Completing the square for H₈⁷⁺ as a bicapped trigonal antiprism

Nuclei 1–3 (charge 1) are at height z = 0.2, 0.3 from the z axis, at azimuths 0°, 120° and 240°; nuclei 4–6 (charge 1) are at height z = −0.2, 0.3 from the z axis, at azimuths 60°, 180° and 300°; nucleus 7 (charge 1) is at (0,0,0.7); nucleus 8 (charge 1) is at (0,0,−0.7). They are held fixed. An electron in ℝ³, at distances r₁, …, r₈ from them, has H = −½Δ − 1/r₁ − … − 1/r₈ in atomic units. We bound its ground energy E from below by an inequality that holds point by point.

Bounds are rounded outwards (lower ones down, upper ones up). Gaps, and the percentages of them closed, come from the printed numbers.

For any real vector field F, ‖∇ψ + Fψ‖² ≥ 0 shows that E is at least the infimum of W = V + ½div F − ½|F|², V being H's potential. With unit vectors uᵢ pointing away from the nuclei, div uᵢ = 2/rᵢ. So F = u₁ + u₂ + u₃ + u₄ + u₅ + u₆ + u₇ + u₈ cancels V exactly, but reaches |F| = 8 far away and proves only E ≥ −32.

The point group D₃d makes the sites within {1–6} and {7,8} equivalent. The distances are
site | to 1 | to 2 | to 3 | to 4 | to 5 | to 6 | to 7 | to 8
1 | 0 | 0.520 | 0.520 | 0.5 | 0.721 | 0.5 | 0.583 | 0.949
7 | 0.583 | 0.583 | 0.583 | 0.949 | 0.949 | 0.949 | 0 | 1.4

Keep those cusps but let F = Σ fᵢuᵢ weaken with tᵢ = rᵢ/(rᵢ + 0.5). Then V + ½div F = Σ [(fᵢ − Zᵢ)/rᵢ + ½uᵢ·∇fᵢ], Zᵢ being the charges. Tuning the coefficients, and then searching among round ones nearby, gives
f₁ = 1 − 1.9t₁ − 1.2t₁² + 1.2t₁(t₂+t₃) + 0.1t₁(t₄+t₆) + 0.2t₁t₅ + 0.6t₁t₇ + 0.4t₁t₈,
f₇ = 1 − 0.1t₇ − 1.7t₇² − t₇(t₁+t₂+t₃) + 0.1t₇(t₄+t₅+t₆) + 0.7t₇t₈,
and the others by symmetry. Far away every t is 1, so Σ fᵢ = 6×1.7 + 2×(−2.8) = 4.6 and W = −10.58. At some nearer points, in floating point, with W from the two rounded columns before it:
point | all tᵢ | all fᵢ | V + ½div F | ½F² | W
centroid | 0.42 0.42 0.42 0.42 0.42 0.42 0.58 0.58 | 0.73 0.73 0.73 0.73 0.73 0.73 −0.06 −0.06 | −11.888 | 0.000 | −11.888
midway 1–4 | 0.33 0.47 0.54 0.33 0.54 0.47 0.60 0.60 | 0.90 0.70 0.57 0.90 0.57 0.70 −0.14 −0.14 | −9.870 | 1.508 | −11.378
midway 1–2 | 0.34 0.34 0.47 0.46 0.53 0.53 0.51 0.65 | 0.81 0.81 0.58 0.80 0.68 0.68 0.22 −0.45 | −10.646 | 1.073 | −11.719
midway 1–7 | 0.37 0.48 0.48 0.58 0.61 0.58 0.37 0.70 | 0.84 0.65 0.65 0.76 0.69 0.76 0.49 −0.87 | −8.834 | 2.664 | −11.498
midway 1–8 | 0.49 0.55 0.55 0.35 0.48 0.35 0.66 0.49 | 0.79 0.69 0.69 0.81 0.58 0.81 −0.54 0.28 | −10.292 | 1.435 | −11.727
At a nucleus W stays finite, but can depend on the direction of approach: −10.64 ± 0.77 at 1 and −11.17 ± 0.18 at 7. The lowest value that a search finds is −11.934, at the distances 0.17, 0.66, 0.66, 0.61, 0.89, 0.61, 0.64, 1.1 from the nuclei. Points prove nothing between them, so interval arithmetic covers space, up to symmetry, with about 60000 boxes, and proves W ≥ −11.94 in all of them and beyond. Hence E ≥ −11.94.

W is concave in the coefficients, so tuning them is a convex problem. The proved floors below come from unrounded coefficients, tuned with a penalty on their size and a margin far away to spare boxes; the last column is the optimum without those, on sample points and uncertified. If ten million boxes give no proof, the penalty is raised, and the table counts only the last try. Gaps are measured from the top of −11.6028 ≤ E ≤ −11.6015, which 17 Sturmian shells give in 2.1 s.
terms in fᵢ | coefficients | E ≥ | gap/(−E) | boxes | time | optimum
tᵢ | 2 | −15.3 | 32% | 2000 | 0.9 s | −15.2
up to tᵢ² | 4 | −14.2 | 22% | 4000 | 0.4 s | −14.1
up to tᵢ⁴ | 8 | −12.9 | 11% | 50000 | 0.8 s | −12.7
up to tᵢ², tᵢtⱼ | 12 | −11.78 | 1.5% | 1000000 | 14 s | −11.74
up to tᵢ³, tᵢtⱼ | 14 | −11.674 | 0.62% | 2000000 | 32 s | −11.664
up to tᵢ⁴, tᵢtⱼ, tᵢ²tⱼ, tᵢtⱼ² | 32 | −11.626 | 0.21% | 4000000 | 56 s | −11.608

From the optimum −14.1, two more powers of tᵢ close 56% of the gap, and the products tᵢtⱼ instead close 94%. Leaving out one product and its symmetric partners lowers the optimum −11.74 to −11.88 for t₁t₇ (0.583 apart), −11.85 for t₁t₄ (0.5 apart), −11.82 for t₁t₈ (0.949 apart) and −11.78 for t₁t₂ (0.520 apart), but widens the fourth row's optimal gap by under a fifth for t₁t₅ (0.721 apart) or t₇t₈ (1.4 apart).